Ranking nine arrangements of BeH₂⁴⁺ at R = 1.25 bohr

Two electrons move in the continuum around fixed charges Z = 4, 1 and 1. In atomic units Ĥ is the sum of h = −∇²/2 − ΣZ/r for each electron and the Coulomb energies among the electrons and among the centres. With R = 1.25, the shapes are:
(a) H(1) is a distance R from Be and H(2) is 3R/2 from it, at an angle of 60° (Cs)
(b) Be is a distance R from H(1) and H(2) is 3R/2 from it, at an angle of 60° (Cs)
(c) H(1) is a distance R from H(2) and Be is 3R/2 from it, at an angle of 90° (Cs)
(d) H(1) is a distance R from Be and H(2) is 3R/2 from it, at an angle of 90° (Cs)
(e) Be is a distance R from H(1) and H(2) is 3R/2 from it, at an angle of 90° (Cs)
(f) H(1) is a distance R from H(2) and Be is 3R/2 from it, at an angle of 120° (Cs)
(g) H(1) is a distance R from Be and H(2) is 3R/2 from it, at an angle of 120° (Cs)
(h) Be is a distance R from H(1) and H(2) is 3R/2 from it, at an angle of 120° (Cs)
(i) Be, H(1) and H(2) form an equilateral triangle of side R (C2v, in the yz plane)
How are their lowest singlets and triplets ordered?

Bounds are rounded outwards (lower ones down, upper ones up). Widths come from the printed bounds.

Each shape's own Coulomb energy, and certified bounds on its lowest one-electron levels, are:

shape | centres' energy | lower bounds on the levels of h
(a) | 4/1.25 + 1/1.654 + 4/1.875 ≈ 5.938 | 1a′ −9.347, 2a′ −3.929, 3a′ −3.340
(b) | 4/1.25 + 4/1.654 + 1/1.875 ≈ 6.152 | 1a′ −9.421, 2a′ −3.896, 3a′ −3.495
(c) | 1/1.25 + 4/1.875 + 4/2.2535 ≈ 4.708 | 1a′ −8.981, 2a′ −3.603, 3a′ −2.968
(d) | 4/1.25 + 4/1.875 + 1/2.253 ≈ 5.777 | 1a′ −9.340, 2a′ −3.761, 3a′ −3.407
(e) | 4/1.25 + 1/1.875 + 4/2.2535 ≈ 5.508 | 1a′ −9.259, 2a′ −3.810, 3a′ −3.201
(f) | 1/1.25 + 4/1.875 + 4/2.724 ≈ 4.402 | 1a′ −8.909, 2a′ −3.478, 3a′ −2.872
(g) | 4/1.25 + 4/1.875 + 1/2.724 ≈ 5.700 | 1a′ −9.339, 2a′ −3.674, 3a′ −3.399
(h) | 4/1.25 + 1/1.875 + 4/2.724 ≈ 5.202 | 1a′ −9.174, 2a′ −3.757, 3a′ −3.063
(i) | 1/1.25 + 2·4/1.25 = 7.2 | 1a₁ −9.613, 2a₁ −4.279, 1b₂ −3.605

The electrons' repulsion is positive, so filling those levels gives a lower bound, called bare. Bazley's bound restores part of the repulsion, by the Cauchy–Schwarz inequality 1/r₁₂ ≥ (Q r₁₂ Q)⁻¹ on a set Q of orbital pairs. Correlated Gaussians give the upper bound. If that lies below Bazley's bound ρ on the next level of the same symmetry (or a later one, if several are treated together), their residual, weighted by the inverse kinetic energy, gives a third lower bound (Temple and Lehmann). The lowest singlet has no node and so is totally symmetric, while for other spins the lower bounds are taken over every symmetry and Gaussians are tried in the likeliest. The leading configurations' weights are uncertified. Energies below include the centres' own, unrounded. Each enclosure's width is divided by the difference between the table's highest and lowest upper bounds, and braces group overlapping enclosures.

singlet | lowest found | bare | Bazley | best enclosure | width
(a) | ¹A′ (1a′)² 98% | −12.756 | −10.567 | [−10.4037434, −10.4037088] | 0.0025%
(b) | ¹A′ (1a′)² 98% | −12.690 | −10.503 | [−10.3305874, −10.3305519] | 0.0026%
(c) | ¹A′ (1a′)² 98% | −13.254 | −11.073 | [−10.9076623, −10.9076459] | 0.0012%
(d) | ¹A′ (1a′)² 98% | −12.903 | −10.716 | [−10.5591703, −10.5591402] | 0.0022%
(e) | ¹A′ (1a′)² 98% | −13.010 | −10.820 | [−10.6520401, −10.6520090] | 0.0023%
(f) | ¹A′ (1a′)² 98% | −13.417 | −11.228 | [−11.0597711, −11.0597563] | 0.0011%
(g) | ¹A′ (1a′)² 98% | −12.978 | −10.787 | [−10.6314169, −10.6313871] | 0.0022%
(h) | ¹A′ (1a′)² 98% | −13.147 | −10.961 | [−10.8051554, −10.8051333] | 0.0016%
(i) | ¹A₁ (1a₁)² 98% | −12.026 | −9.898 | [−9.6905948, −9.6905775] | 0.0013%

So (f) < (c) < (h) < (e) < (g) < (d) < (a) < (b) < (i), with (f) the lowest of these by at least 0.1520940. Of 36 comparisons with the upper bounds, the bare bounds settle 0, Bazley's 28 and the best 36. Without the centres' energy the order is (i) < (b) < (a) < (d) < (g) < (e) < (h) < (c) < (f).

triplet | lowest found | bare | Bazley | best enclosure | width
(a) | ³A′ 1a′ 2a′ 97% | −7.338 | −6.520 | [−6.507656, −6.506984] | 0.044%
(b) | ³A′ 1a′ 2a′ 97% | −7.165 | −6.333 | [−6.31519, −6.31390] | 0.085%
(c) | ³A′ 1a′ 2a′ 96% | −7.876 | −7.211 | [−7.205211, −7.204720] | 0.033%
(d) | ³A′ 1a′ 2a′ 96% | −7.324 | −6.488 | [−6.48042, −6.47889] | 0.10%
(e) | ³A′ 1a′ 2a′ 97% | −7.561 | −6.745 | [−6.729207, −6.728578] | 0.042%
(f) | ³A′ 1a′ 2a′ 95% | −7.986 | −7.341 | [−7.328800, −7.328472] | 0.022%
(g) | ³A′ 1a′ 2a′ 96% | −7.313 | −6.459 | [−6.44961, −6.44746] | 0.14%
(h) | ³A′ 1a′ 2a′ 97% | −7.730 | −6.919 | [−6.910471, −6.910028] | 0.029%
(i) | ³A₁ 1a₁ 2a₁ 98% | −6.692 | −5.831 | [−5.8179903, −5.8178924] | 0.0065%

So (f) < (c) < (h) < (e) < (a) < (d) < (g) < (b) < (i), with (f) the lowest of these by at least 0.123261. Of 36 comparisons with the upper bounds, the bare bounds settle 8, Bazley's 36 and the best 36. Without the centres' energy the order is (i) < (b) < (a) < (d) < (e) < (g) < (h) < (c) < (f).